Spin conditions in density-matrix bounds: AsF₂, (5e, 5o)

The model geometry is C2v, with these bond lengths in Å: each As–F 1.74. Angle: F1–As–F2 97°. H is the Coulomb Hamiltonian of 5 electrons in the 5 natural orbitals of a ²B₁ CASSCF/cc-pVTZ solution, with 23 inner orbitals (11 a₁, 2 a₂, 4 b₁, 6 b₂) kept full. This finite model is defined by its integrals in double precision, and its lower bounds say nothing about the continuum.

Orbitals (C2v labels; main atomic weights; outer means beyond the valence shells):
1 (a₁): σ(As–F); F 2p 72%, As 4p 22%
2 (b₂): σ(As–F); F 2p 80%, As 4p 13%
3 (b₁): As 4pπ
4 (a₁): σ*(As–F); As 4p 46%, F 2p 16%, non-valence 23%
5 (b₂): partly outer

The determinant Φ with occupations |22100⟩ and unpaired spins up lies at −2433.2213 hartree. E is H's lowest doublet eigenvalue, in millihartree (mEh) from there, and −E will be called the correlation energy. How much does each way of imposing the spin tighten the lower bound, and can the bounds order the doublet and the quartet of this H?

Energy bounds are rounded outwards (lower ones down, upper ones up). The gaps and percentages that follow come from the printed numbers, and are rounded up where marked ≤.

⟨H⟩ is linear in the one- and two-electron density matrices (the moments), so its minimum under conditions that every state obeys is a lower bound, here certified in interval arithmetic. The minimizing moments are called the optimum. With annihilators a, occupations n = a†a and their total N, ⟨B†B⟩ ≥ 0 for any linear combination B of monomials aa (D), a†a† (Q) or a†a (G). For aaa (T1) or a†aa (T2), the three-electron terms cancel in ⟨B†B + BB†⟩ ≥ 0. T2′ is ⟨B†B + CC†⟩ ≥ 0, where C is of type a†aa and B adds single annihilators to it.

Full CI (19 ²B₁ functions) gives a state Ψ with the leading weights |22100⟩ 0.980, |11111⟩ 0.0096, |02120⟩ 0.0033, |20120⟩ 0.0033, |20102⟩ 0.0021, |02102⟩ 0.0016 and occupations 1.980, 1.979, 1.000, 0.023, 0.017. Ψ proves E ≤ −42.435 and is numerically exact, so a lower bound's gap to that is its own slack. The lowest quartet (⁴B₁, led by |12110⟩ 0.734, |21101⟩ 0.254) is at most 739.207 and the lowest sextet (⁶B₁, led by |11111⟩ 1.00) is at most 1572.6.

With only ⟨X(N − 5)⟩ = 0, for X = 1 or a†a, every spin is admitted. ⟨X(S_z − 1/2)⟩ = 0 admits every S ≥ 1/2. ⟨S²⟩ = 3/4 can also be put on spin-averaged moments. One can also fix ⟨S²⟩ together with any S_z of the doublet. In the top component, S_z = 1/2, which is Ψ's and has 3 ↑ and 2 ↓ electrons, ⟨S₋S₊⟩ = 3/4 − 1/2×3/2 = 0, so ⟨XS₊⟩ = 0 as well.

Lower bounds on E, with gaps over the correlation energy:
imposed | moments | DQG | DQG+T1 | DQG+T1+T2′ | seconds | ⟨S²⟩ at DQG
no spin | 70 | −42.805 (0.87%) | −42.480 (0.11%) | −42.436 (≤ 0.0024%) | 0.03/0.04/0.1 | 0.78
S², averaged | 70 | −42.748 (0.74%) | −42.466 (0.073%) | −42.436 (≤ 0.0024%) | 0.02/0.03/0.1 | 0.75
S_z = 1/2 alone | 153 | −42.489 (0.13%) | −42.438 (0.0071%) | −42.436 (≤ 0.0024%) | 0.05/0.08/0.3 | 0.75
S², S_z = 1/2, S₊ | 153 | −42.489 (0.13%) | −42.438 (0.0071%) | −42.436 (≤ 0.0024%) | 0.05/0.08/0.3 | 0.75

The top component closes 83% of the averaged DQG gap.

Even in the top component, the DQG optimum violates T1, for example on orbitals 1, 2 [σ(As–F)] and 5 [partly outer]. Take B₁ = a₅↑a₁↓a₁↑ and B₂ = a₅↑a₂↓a₂↑ (braces are anticommutators).
rounded mean of | Ψ | DQG
{B₁†, B₁} = n₁↑n₁↓n₅↑ + (1−n₁↑)(1−n₁↓)(1−n₅↑) = 1 − n₁↑ − n₁↓ − n₅↑ + n₁↑n₁↓ + n₁↑n₅↑ + n₁↓n₅↑ | 0.00545 | 0.00623
{B₂†, B₂} = n₂↑n₂↓n₅↑ + (1−n₂↑)(1−n₂↓)(1−n₅↑) | 0.00490 | 0.00473
{B₁†, B₂} = [n₅↑ + (1−n₅↑)]a†₁↑a†₁↓a₂↓a₂↑ = a†₁↑a†₁↓a₂↓a₂↑ | 0.00513 | 0.00549
In the last column the cross term's size exceeds the Cauchy–Schwarz limit √(0.00623×0.00473) = 0.00543. For B = 4B₁ − 5B₂, ⟨B†B + BB†⟩ = 16×0.00623 + 25×0.00473 − 40×0.00549 = −0.00167, against 0.00450 in Ψ. Alone, this 2×2 block gives E ≥ −42.486, closing 5.6% of the gap.

There too, the DQG optimum violates T2, for example on orbitals 1, 2 [σ(As–F)], 4 [σ*(As–F)] and 5 [partly outer]. Take B₁ = a†₄↓a₅↑a₁↓ and B₂ = a†₅↓a₅↑a₂↓.
rounded mean of | Ψ | DQG
{B₁†, B₁} = n₁↓(1−n₄↓)n₅↑ + (1−n₁↓)n₄↓(1−n₅↑) = n₄↓ − n₁↓n₄↓ + n₁↓n₅↑ − n₄↓n₅↑ | 0.00546 | 0.00622
{B₂†, B₂} = n₂↓n₅↑(1−n₅↓) + (1−n₂↓)(1−n₅↑)n₅↓ | 0.00492 | 0.00449
{B₁†, B₂} = −[n₅↑ + (1−n₅↑)]a†₁↓a†₅↓a₄↓a₂↓ = −a†₁↓a†₅↓a₄↓a₂↓ | 0.00512 | 0.00535
In the last column the cross term's size exceeds the Cauchy–Schwarz limit √(0.00622×0.00449) = 0.00528. For B = 4B₁ − 5B₂, ⟨B†B + BB†⟩ = 16×0.00622 + 25×0.00449 − 40×0.00535 = −0.00223, against 0.00556 in Ψ. Alone, this 2×2 block gains next to nothing.

With averaged moments, the DQG optimum violates T1, for example on orbitals 1, 2 [σ(As–F)], 3 [As 4pπ], 4 [σ*(As–F)] and 5 [partly outer]. Take B₁ = a₄↓a₃↑a₁↑ and B₂ = a₅↓a₃↑a₂↑.
rounded mean of | averaged Ψ | DQG
{B₁†, B₁} = n₁↑n₃↑n₄↓ + (1−n₁↑)(1−n₃↑)(1−n₄↓) = 1 − n₁↑ − n₃↑ − n₄↓ + n₁↑n₃↑ + n₁↑n₄↓ + n₃↑n₄↓ | 0.0049 | 0.0043
{B₂†, B₂} = n₂↑n₃↑n₅↓ + (1−n₂↑)(1−n₃↑)(1−n₅↓) | 0.0049 | −0.0007
{B₁†, B₂} = [n₃↑ + (1−n₃↑)]a†₁↑a†₄↓a₅↓a₂↑ = a†₁↑a†₄↓a₅↓a₂↑ | −0.0048 | −0.0046
The last column's −0.0007 for B₂ is already impossible, and the cross term makes it worse. For B = B₁ + B₂, ⟨B†B + BB†⟩ = 0.0043 − 0.0007 − 2×0.0046 = −0.0056, against 0.0002 in the averaged Ψ.

The quartet is bounded with averaged moments and ⟨S²⟩ = 15/4. With the top component's bounds and the two trial energies, that encloses its height above the doublet.
conditions | quartet ≥ | at least | at most
DQG | 546.3 | 546.3 − (−42.435) = 588.735 | 739.207 − (−42.489) = 781.696
DQG+T1 | 563.1 | 563.1 − (−42.435) = 605.535 | 739.207 − (−42.438) = 781.645
DQG+T1+T2′ | 563.1 | 563.1 − (−42.435) = 605.535 | 739.207 − (−42.436) = 781.643
DQG proves that the doublet is the lower of the two in these orbitals, and the last rung pins the splitting to a width of 176.108, or 23% of the trial energies' difference.